Casimir bounds for spins 1 on a tetrahedron with a bridging site beside each edge

All 10 sites have spin s = 1. H = Σ J Sᵢ·Sⱼ over 18 bonds:
J = 2 on 1–2, 1–3, 1–4, 2–3, 2–4, 3–4
J = 1 on 1–5, 1–6, 1–7, 2–5, 2–8, 2–9, 3–6, 3–8, 3–10, 4–7, 4–9, 4–10
Bound E₀, the lowest of its 59,049 energies, by splitting H into solvable pieces.

Bounds are rounded outwards (lower ones down, upper ones up). Gaps, the slack and its shares come from the printed numbers.

If H is a sum of pieces, E₀ is at least the sum of their lowest eigenvalues. S(A) sums the spins on the sites A, so S(A)² = Σ s(s+1) + 2Σ Sᵢ·Sⱼ. Two such spins of sizes a and b, coupled to c (written a ⊗ b → c), have S(A)·S(B) = [c(c+1) − a(a+1) − b(b+1)]/2. Images are under the 24 symmetries generated by (3 4)(6 7)(8 9), (2 3)(5 6)(9 10) and (1 2)(6 8)(7 9).

Minimizing each bond, E₀ ≥ −6×2×1×(1 + 1) − 12×1×(1 + 1) = −48. That would need S₁·S(2…7) = −6×2 = −12, below its minimum −7.

A star is a site with some of its neighbours. A linear program shares the couplings among stars:
  S₁·S(2…7) ≥ −1×(6 + 1) = −7; likewise S₂·S(1,3,4,5,8,9), S₃·S(1,2,4,6,8,10) and S₄·S(1,2,3,7,9,10)
Pairs in several pieces get their full J: 2×1 = 2 on 1–2 (and pairs equivalent by symmetry). So E₀ ≥ −4×7 = −28. No weights do better: ⟨Sᵢ·Sⱼ⟩ = −4/3 on 1–2, 1–3, 1–4, 2–3, 2–4, 3–4; −1 on 1–5, 1–6, 1–7, 2–5, 2–8, 2–9, 3–6, 3–8, 3–10, 4–7, 4–9, 4–10 obeys all such inequalities at this energy. But it makes S(1,2,3,4)² = 8 + 2×(−6×4/3) = −8, below its minimum 0.

Adding triangles and tetrahedra:
  0.5 S(1,2,3,4)² ≥ 0
  0.5 S(1,2,5)² ≥ 0; likewise S(1,3,6)², S(1,4,7)², S(2,3,8)², S(2,4,9)² and S(3,4,10)²
Pairs in several pieces get their full J: 2×1 = 2 on 1–2 (and pairs equivalent by symmetry). Subtract the squares' s(s+1) terms, 11×2 = 22. So E₀ ≥ −22. Bicliques such as S(1,2)·S(3,4,5) gain nothing.

S(A)², S(B)² and S(A)·S(B) commute, so mixed pieces are solvable too, bonded or not:
  0.72 S₁·S(2…7) + 0.09 S(2…7)² is least at 1 ⊗ 4 → 3: 0.72×(−5) + 0.09×20 = −1.8 [4 images]
  −0.09 S₅·S(3,4,6,9) + 0.015 S(3,4,6,9)² is least at 1 ⊗ 3 → 4: −0.09×3 + 0.015×12 = −0.09 [12 images]
  −0.06 S₅·S(3,4,10) + 0.02 S(3,4,10)² is least at 1 ⊗ 1 → 2: −0.06×1 + 0.02×2 = −0.02 [6 images]
  −0.18 S₅·S(3,4) + 0.045 S(3,4)² is least at 1 ⊗ 2 → 3: −0.18×2 + 0.045×6 = −0.09 [6 images]
  0.01 S₁·S₂ ≥ −0.01×1×(1 + 1) = −0.02; likewise S₁·S₃, S₁·S₄, S₂·S₃, S₂·S₄ and S₃·S₄
Pairs in several pieces get their full J: 2×0.72 + 2×0.18 + 0.09 + 0.04 + 2×0.03 + 0.01 = 2 on 1–2; 0.72 + 0.18 + 0.04 + 2×0.03 = 1 on 1–5; 2×0.18 + 2×0.03 − 0.06 − 2×0.09 − 0.18 = 0 on 1–8; 0.18 − 2×0.09 = 0 on 5–6; 4×0.03 − 2×0.06 = 0 on 5–10 (and pairs equivalent by symmetry). Subtract the squares' s(s+1) terms, 3.78×2 = 7.56. So E₀ ≥ −4×1.8 − 12×0.09 − 6×0.02 − 6×0.09 − 6×0.02 − 7.56 = −16.62.

Any state's mean energy bounds E₀ from above. A collinear state with 3, 4, 5 down frustrates 1–2, 1–6, 1–7, 2–8, 2–9, 3–4 and gives −4×2 − 8×1 + 4×1 + 2×2 = −8. In a coupled state Sᵢ acts as gᵢS(A) (projection theorem), with g = 1 at first. Joining A to B adds the energy K times the product S(A)·S(B), where K = Σ J gᵢgⱼ over the bonds between them:
  Align S(1,9,10) to 3: g = 1/3.
  Align S(2,3,7) to 3: g = 1/3, inner bonds 2×1 = 2.
  Align S(4,5,6) to 3: g = 1/3.
  S(1,9,10) with S(4,5,6), 3 ⊗ 3 → 3: product (12 − 12 − 12)/2 = −6, K = 2×(1/3)×(1/3) + 4×1×(1/3)×(1/3) = 2/3, energy −4; g scales by 1/2 and 1/2.
  S(1,4,5,6,9,10) with S₈, 3 ⊗ 1 → 4: product (20 − 12 − 2)/2 = 3, K = 0, energy 0; g scales by (12 + 3)/20 = 3/4 and 1/4.
  S(1,4,5,6,8,9,10) with S(2,3,7), 4 ⊗ 3 → 1: product (2 − 20 − 12)/2 = −15, K = 4×2×(1/8)×(1/3) + 6×1×(1/8)×(1/3) + 2×1×(1/4)×(1/3) = 0.75, energy −11.25.
So E₀ ≤ 2 − 4 − 11.25 = −13.25, with S = 1.

method | certified E₀ | relative gap to −14.826
18 bonds | ≥ −48.000 | 224%
+ 234 stars | ≥ −28.000 | 89%
+ 11 triangles and tetrahedra | ≥ −22.000 | 48%
+ 21 bicliques | ≥ −22.000 | 48%
34 pieces as above | ≥ −16.620 | 12%
best mixed pieces found (<0.1 s) | ≥ −16.473 | 11%
SDP, ⟨O†O⟩ ≥ 0 for O linear in the spins (5 moments, <0.1 s) | ≥ −21.857 | 47%
SDP, O quadratic (69 moments, 0.1 s) | ≥ −15.706 | 5.9%
collinear | ≤ −8.000 | 46%
coupled | ≤ −13.250 | 11%
matrix-product state (51 multiplets kept, S = 0, 1 s) | ≤ −14.826 | 0

Uncertified ⟨Sᵢ·Sⱼ⟩, averaged over images, in the matrix-product state (coupled state in brackets): −0.467 (−0.361) on 1–2, −0.768 (−0.743) on 1–5. The last split's slack, −14.826 + 16.62 = 1.794, divides among its pieces by how far their means in that state (from unrounded correlations) exceed their minima:
piece | mean | minimum | share with images
−0.09 S₅·S(3,4,6,9) + 0.015 S(3,4,6,9)² | −0.0365 | −0.09 | 36%
0.72 S₁·S(2…7) + 0.09 S(2…7)² | −1.677 | −1.8 | 27%
−0.06 S₅·S(3,4,10) + 0.02 S(3,4,10)² | 0.052 | −0.02 | 24%
−0.18 S₅·S(3,4) + 0.045 S(3,4)² | −0.067 | −0.09 | 8%
0.01 S₁·S₂ | −0.005 | −0.02 | 5%